Sturmian bounds for H₈⁷⁺ as an octagon

Nuclei 1–8, each of charge 1, are fixed in order around a regular octagon of side 2.5 about the origin of the xy plane, with 1 on the x axis. An electron in ℝ³, at distances r₁, …, r₈ from them, has H = −½Δ − 1/r₁ − … − 1/r₈ in atomic units. We enclose its ground energy E.

Bounds are rounded outwards (lower ones down, upper ones up). Gaps come from the printed bounds.

The point group D₈h makes all 8 sites equivalent. The table gives the distances Rᵢⱼ, the potential of the other charges Zⱼ, and ⟨H⟩ (rounded up) in each nucleus's own 1s orbital. Distances, overlaps and matrices are shown rounded, but used unrounded.
site | to 1 | to 2 | to 3 | to 4 | to 5 | to 6 | to 7 | to 8 | Σ Zⱼ/Rᵢⱼ | 1s energy
1 | 0 | 2.5 | 4.62 | 6.04 | 6.53 | 6.04 | 4.62 | 2.5 | 1.72 | −2.19
Site 1 gives E ≤ −2.19, and merging all 8 units of charge gives E ≥ −32.

In the inner product of −½Δ + k²/2, k/rᵢ = Σₙ Pᵢₙ/n, where Pᵢₙ projects on the n² Sturmians of shell n about site i (hydrogen orbitals, all with exponent k). So H ≥ −k²/2 exactly when K = Σ ZᵢPᵢₙ/n is at most k (Birman–Schwinger). Past shell N, replacing 1/n by 1/(N+1) raises K and gives a lower bound on E, while replacing it by 0 gives an upper bound. As Σₙ Pᵢₙ = 1, either leaves a finite matrix.

For N = 1, K ≤ 4 + ½Σ ZᵢPᵢ₁, and that sum's nonzero eigenvalues are those of Mᵢⱼ = S(Rᵢⱼ)Zⱼ, with the overlap S(R) = (1+kR)e^(−kR). For a positive v, the top one lies between the least and greatest (Mv)ᵢ/vᵢ (Collatz–Wielandt). At k = 4.6, S(2.5) = 0.00013 and the rest are under 0.0005. Each row sums to 1 + 2×0.00013 + …, which unrounded is at most 1.001. So K ≤ 4 + 1.001/2 ≤ 4.6, and E ≥ −10.58.
For the upper bound, K ≥ Σ ZᵢPᵢ₁. At k = 1.32, S(2.5) = 0.159, S(4.62) = 0.016, S(6.04) = 0.0031 and S(6.53) = 0.0017. Each row sums to 1 + 2×0.159 + 2×0.016 + 2×0.0031 + 0.0017, which unrounded is at least 1.357. So K reaches 1.357 ≥ 1.32, and E ≤ −0.8712.

For N = 2, K ≤ 8/3 + Σ Zᵢ(2Pᵢ₁/3 + Pᵢ₂/6). The ground state is positive, hence symmetric, which leaves 3 functions: the 1s, the 2s and the 2p that points away from the centroid, each summed over equivalent sites and divided by the root of their number. With w = kR, overlaps along a bond are e^(−w) times −2w²/3 (1s, 2s), 1+w−2w²/3+w³/3 (2s, 2s), 2w(1+w)/3 (1s, facing 2p), w(1+w−w²)/3 (2s, facing 2p), 1+w−w³/3 (parallel 2pσ) and 1+w+w²/3 (2pπ). At k = 3.4, let G be the Gram matrix, and d be 3.4 − 8/3 divided by 2Zᵢ/3 or Zᵢ/6. Then G ≤ diag(d) proves K ≤ k.
G | 1s | 2s | 2p | d
1s | 1.004 | −0.020 | −0.008 | 1.1
2s | −0.020 | 1.068 | 0.028 | 4.4
2p | −0.008 | 0.028 | 1.024 | 4.4
diag(d) − G has the positive pivots 0.0961, 3.33 and 3.38, so E ≥ −5.78.

More shells, with k tuned, give these bounds in interval arithmetic. Only functions invariant under D₈h are needed, as the ground state is positive.
N | functions | tail 8/(N+1) | lower | upper | gap/(−E) | time
1 | 1 | 4 | −10.2 | −0.8 | 385% | 30 ms
2 | 3 | 8/3 | −5.57 | −1.18 | 180% | 30 ms
3 | 7 | 2 | −3.84 | −1.49 | 96% | 30 ms
4 | 13 | 8/5 | −3.08 | −1.79 | 53% | 30 ms
6 | 34 | 8/7 | −2.58 | −2.21 | 15% | 40 ms
8 | 70 | 8/9 | −2.48 | −2.37 | 4.5% | 60 ms
12 | 203 | 8/13 | −2.451 | −2.428 | 0.94% | 0.2 s
16 | 444 | 8/17 | −2.4456 | −2.4363 | 0.38% | 0.7 s
20 | 825 | 8/21 | −2.4440 | −2.4394 | 0.19% | 2.9 s
From N = 12 to 20 the gap falls like N^−3.2. The upper bound passes site 1's −2.19 by N = 6. An uncertified Ritz calculation in 380 Gaussians gives −2.4422.

A cut only misprices the weight beyond it. Here, uncertified, are the N = 20 trial state's weights ⟨Pᵢₙ⟩ in percent, the Gaussians' ⟨1/rᵢ⟩ = −∂E/∂Zᵢ, and the same derivative of the N = 2 lower bound.
site | n=1 | 2 | 3 | 4 | 5 | 6 | n>6 | ⟨1/rᵢ⟩ | at N=2
1 | 7.2 | 8.9 | 11.1 | 13.6 | 13.5 | 13.2 | 32.5 | 0.355 | 1.38
So ⟨−½Δ⟩ ≈ −2.442 + 8×0.355 ≈ 0.40.

Multiplying every length by t, at N = 20, with the nuclear repulsion U ≥ 6.869/t:
t | E | gap/(−E) | E + U at least
0.25 | [−7.5821, −7.5810] | 0.015% | 19.8
0.5 | [−4.3679, −4.3661] | 0.041% | 9.37
0.75 | [−3.1125, −3.1096] | 0.093% | 6.04
1 | [−2.4440, −2.4394] | 0.19% | 4.42
1.25 | [−2.0317, −2.0243] | 0.37% | 3.46
1.5 | [−1.755, −1.743] | 0.69% | 2.82
2 | [−1.416, −1.390] | 1.9% | 2.01